Temple's inequality by Wick ordering in two dimensions

A particle in two dimensions has H = −∇² + V with V = x⁴ + x²y²/4 + y⁴/5 − xy²/10 + 4y² (ħ²/2m = 1). E₀ is its lowest energy. Enclose E₀ from the mean and variance of H in a Gaussian.

Bounds are rounded outwards (lower ones down, upper ones up), and energy variances are rounded up. Gaps and percentages come from the rounded numbers as printed.

The ground state is unchanged by every reversal of coordinates that keeps V; let E₁ be the next such level. With V₀ = 9x²/4 + 4y²,
  V − V₀ = (x² − 9/8)² + (1/5)(y² − 5/8)² + (1/4)(xy − y/5)² + 6y²/25 − 43/32
V₀'s first such excited state is the one that grows as x times its Gaussian, at 3/2 + 2 + 3 = 13/2, so E₁ ≥ 13/2 − 43/32 > 51/10 = ρ. If E₁ ≥ ρ, then (H − E₀)(H − ρ) ≥ 0, so a state of mean energy η < ρ and variance σ² gives Temple's bounds η − σ²/(ρ − η) ≤ E₀ ≤ η.

If a Gaussian φ² gives x the variance α, the Wick powers :x²: = x² − α, :x³: = x³ − 3αx and :x⁴: = x⁴ − 6αx² + 3α² are orthogonal, with ⟨(:xⁿ:)²⟩ = n!αⁿ. Mixed powers are their products. In them, the constant term of Hφ/φ is η and the rest gives σ².

Take φ = e^(−x² − y²), with variances (1/4, 1/4). Then
  Hφ/φ = x⁴ + x²y²/4 + y⁴/5 − xy²/10 − 4x² + 4
    = :x⁴: + (1/4):x²y²: + (1/5):y⁴: − (1/10):xy²: − (39/16):x²: + (29/80):y²: − (1/40):x: + 1037/320
  σ² = (3/32) + (1/4)²(1/64) + (1/5)²(3/32) + (1/10)²(1/32) + (39/16)²(1/8) + (29/80)²(1/8) + (1/40)²(1/4) ≤ 0.859
with 86% of that from :x²:. So η = 1037/320 and E₀ ≥ 1037/320 − 0.859/(51/10 − 1037/320) > 2.778.

Take φ = e^(−3x²/4 − y²), with variances (1/3, 1/4). Then
  Hφ/φ = x⁴ + x²y²/4 + y⁴/5 − xy²/10 − 9x²/4 + 7/2
    = :x⁴: + (1/4):x²y²: + (1/5):y⁴: − (1/10):xy²: − (3/16):x²: + (23/60):y²: − (1/40):x: + 377/120
  σ² = (8/27) + (1/4)²(1/36) + (1/5)²(3/32) + (1/10)²(1/24) + (3/16)²(2/9) + (23/60)²(1/8) + (1/40)²(1/3) ≤ 0.329
with 90% of that from :x⁴:. So η = 377/120 and E₀ ≥ 377/120 − 0.329/(51/10 − 377/120) = 8921/3000 > 2.973.

So 2.973 ≤ E₀ ≤ 3.142, a gap of 5.4% of the zero-point energy. Numerically (uncertified) E₀ ≈ 3.1178. On the same scale the lower bounds 2.778 and 2.973 miss it by 11% and 4.6%, and the upper bounds 3.241 and 3.142 by 4.0% and 0.78%.